6 repelling beads joined by 14 springs

Classical beads a to f move in three dimensions. Each of the springs ab, ac, ae, af, bc, bd, be, bf, cd, ce, cf, de, df, ef has the energy r²/2, and each of the 15 pairs of beads adds 1/r³, r being their distance. Springs can cross. Enclose the lowest energy E₀.

Bounds are rounded outwards (lower ones down, upper ones up), and energies in other dimensions up. Unless stated otherwise, gaps come from the printed bounds.

For any w > 0, 1/r³ ≥ m(w) − wr²/2 with m = (5/2)(w/3)^(3/5), and equality at w = 3/r⁵. Giving each pair a weight w leaves Σ m(w) plus a quadratic form in the positions, with the matrix Ω = L − L(w), where L is the springs' graph Laplacian and L(w) that of the weights. So Ω ⪰ 0 proves E₀ ≥ Σ m(w).

Equal weights. The degrees are 4, 5, 5, 4, 5, 5, and det(λ − L) = λ(λ − 4)(λ − 6)⁴. Its lowest nonzero root, 4, must cover the eigenvalue 6w of L(w), so w = 0.6666 (rounded down) and E₀ ≥ 15.20.

Paths. There are 14, 1 pairs at graph distances D = 1, 2. Try w = c/D⁵. By Cauchy–Schwarz a pair's r² is at most D times the sum of r² along a shortest path, so it loads each spring there by c/D⁴, shared equally among such paths. The loads, divided by c, are
ab ac ae af bd cd de df: 1 + (1/4)/16 = 1.0156
bc be bf ce cf ef: 1
Loads up to 1 keep Ω ⪰ 0, so c ≈ 0.9846. The unrounded c gives m ≈ 1.2812, 0.1602 and E₀ ≥ 18.09. Testing Ω directly allows almost no more.

Free weights. E is convex in the Gram matrix of the beads, so its minimum in 5 dimensions is easy to find, and its unrounded distances give the best w, here rounded down.
pairs | D | r | w | m | r in 3D
ab ac ae af bd cd de df | 1 | 1.258 | 0.953 | 1.2564 | 1.26
bc be bf ce cf ef | 1 | 1.240 | 1.02 | 1.3087 | 1.11–1.58
ad | 2 | 2.005 | 0.0926 | 0.3102 | 1.96
Ω has the diagonal 0.095, 0.034, 0.034, 0.095, 0.034, 0.034, and exact elimination finds only the positive pivots 0.1, 0.01, 0.01, 0.005, 0.007. So E₀ ≥ 18.21. Weights of 14 digits (<0.01 s) give 18.23, and with the best of 150 descents in 3D,
18.23 ≤ E₀ ≤ 18.85.

Relative to the upper bound, the gap is 19% with equal weights, 4.0% with paths and 3.3% with free weights. The relaxed optimum spans 4 dimensions (numerically), with Σx² = 2.01, 0.769, 0.769, 0.769 along its principal axes. The trial has Σx² = 1.93, 1.24, 1.24. Of the gap, from unrounded values, under 0.1% is the quadratic form Ω, and the tangents lose over 99.9%, led by the row of bc (99.9%). The best energies found in 1D (35.39) and in 2D (21.81) obey the same bound.